The vertical quartet–sextet gap of MnH₂, by partitioning

MnH₂ is linear, in the order H–Mn–H along z. It has Mn–H = 1.70 Å. Ĥ is the Coulomb Hamiltonian of 9 electrons (18 more are frozen) in 8 orbitals: 4σg² 3σu² 1δg² 1πg² 5σg¹ of Hartree–Fock (ROHF) in def2-TZVP, and the virtual combination closest to the MINAO space. Its rounded integrals define a finite-basis problem, not the continuum one. Energies are in mEh, with totals counted from E(ROHF) = −1150.968 Eh. The spin-averaged Fock levels are 4σg −448 (59% on H), 3σu −367 (99% on H), 1δg −156 (100% on Mn), 1πg −145 (100% on Mn), 5σg −136 (99% on Mn) and 6σg 245 (61% on Mn). Percentages are uncertified weights of orbitals on sets of like atoms and, below, of vectors in excitations i → a of the ROHF determinant (only the largest are listed). The active orbitals are then relaxed to minimize the mean energy of the two states below (CASSCF), and keep their names.

Bound G = E(sextet) − E(quartet) between the lowest states of each spin in these orbitals (labels in D₂h), from growing sets of perturbatively selected configurations. Bounds are rounded outwards. Widths are taken from the printed bounds; other table entries, intermediate steps and diagnostics use unrounded values.

As an exception, the bounds on G come from the printed bounds on the two energies. The Ritz bound U is rounded up.

Each set starts from the heaviest configuration in its spin's lowest state, as found by an untimed diagonalization. The kept configurations give a Ritz bound U, with residual r. Replacing Ĥ's block among the others by anything smaller gives a lower bound, as a small Schur complement. Two choices are a flat floor q, and a scaled diagonal U + κ(D − U), with D each configuration's mean energy. The best q and κ are found from that whole block, and proved by Cholesky factorizations. For small r, the scaled bound is usually about U − e₂/κ, where e₂ = Σr²/(D − U) is the second-order correction.

The quartet (136 ⁴Ag states) starts from ROHF's occupations. Its largest second-order terms are 4.99 (3σu² → 6σg²), 3.09 (4σg² → 6σg²) and 2.34 (5σg → 6σg). 
kept | ms | U | ‖r‖ | q | flat bound | e₂ | κ | scaled bound | state that limits κ
4 | 5 | 137.3 | 97.6 | 140 | 40.8 | 13.1 | 0.05 | 56.8 | 67% 5σg → 1δg
8 | 4 | 132.2 | 65.5 | 140 | 57.5 | 7.22 | 0.12 | 92.9 | 65% 5σg → 1δg
12 | 4 | 129.4 | 62.6 | 140 | 57.7 | 6.22 | 0.16 | 95.1 | 63% 5σg → 1δg
26 | 4 | 125.5 | 56.6 | 140 | 38.6 | 4.81 | 0.20 | 82.5 | 62% 5σg → 1δg
34 | 4 | 118.9 | 27.4 | 140 | 41.3 | 0.811 | 0.26 | 113.3 | 59% 5σg → 1δg
61 | 7 | 118.0 | 2.43 | 435 | 111.4 | 0.0109 | 0.42 | 115.1 | 28% 3σu² → 1δg 6σg
With 34 kept, the scaled bound is 4.6 under the uncertified 117.904, and the flat one 77. Plain U − e₂ is no bound: with 4 kept it gives 124.2, above that 117.904. The estimate e₂/κ = 0.026 fails in the last row, whose scaled bound is 2.9 below U.

The sextet (24 ⁶Ag states) starts from ROHF's occupations. Its largest second-order terms are 5.08 (3σu² → 6σg²), 3.77 (4σg → 6σg) and 3.14 (4σg² → 6σg²). With a residual norm of 95.91 and q = 231, the flat bound is 116.07 − √(114.93² + 95.91²) ≈ −33.7.
kept | ms | U | ‖r‖ | q | flat bound | e₂ | κ | scaled bound | state that limits κ
1 | 2 | 1.2 | 95.9 | 231 | −33.7 | 12.1 | 0.47 | −22.9 | 46% 4σg → 5σg
7 | 2 | −2.9 | 90.6 | 345 | −26.8 | 9.62 | 0.59 | −19.7 | 30% 3σu² → 5σg 6σg
8 | 1 | −8.4 | 49.7 | 345 | −16.0 | 2.90 | 0.68 | −13.1 | 47% 4σg → 1δg
9 | 1 | −10.6 | 19.8 | 345 | −12.0 | 0.757 | 0.68 | −12.0 | 47% 4σg → 1δg
10 | 1 | −11.01 | 15.7 | 345 | −11.76 | 0.448 | 0.68 | −11.72 | 47% 4σg → 1δg
11 | 1 | −11.421 | 7.47 | 345 | −11.593 | 0.0610 | 0.68 | −11.518 | 46% 4σg → 1δg
With 10 kept, the scaled bound is 0.24 under the uncertified −11.481, and the flat one 0.28. Plain U − e₂ is no bound: with 1 kept it gives −10.9, above that −11.481.

Factorizations show that no other symmetry of either spin in this space falls below its bound. Row by row, with the better lower bound, G lies in [−160.2, −55.6], [−151.9, −95.8], [−142.5, −103.5], [−137.5, −93.1], [−130.62, −124.31] and [−129.518, −126.521]. The last is [−3.525, −3.442] eV, with a width of 2.3% of the uncertified |G| = 129.4 mEh. In this space the sextet is lower, as row 1 is the first to show.

Varying Mn–H, with new orbitals and about 45% kept:
Mn–H | quartet | energy | sextet | energy | G
1.50 Å | ⁴Ag, 89% ROHF's occupations | [137.147, 137.171] | ⁶Ag, 98% ROHF's occupations | [18.88, 19.05] | [−118.291, −118.097]
1.70 Å | ⁴Ag, 92% ROHF's occupations | [115.1, 118.0] | ⁶Ag, 98% ROHF's occupations | [−11.518, −11.421] | [−129.518, −126.521]
1.90 Å | ⁴Ag, 95% ROHF's occupations | [122.5, 130.1] | ⁶Ag, 98% ROHF's occupations | [−6.608, −6.524] | [−136.708, −129.024]
2.00 Å | ⁴Ag, 96% ROHF's occupations | [133.2, 141.9] | ⁶Ag, 97% ROHF's occupations | [2.999, 3.080] | [−138.901, −130.120]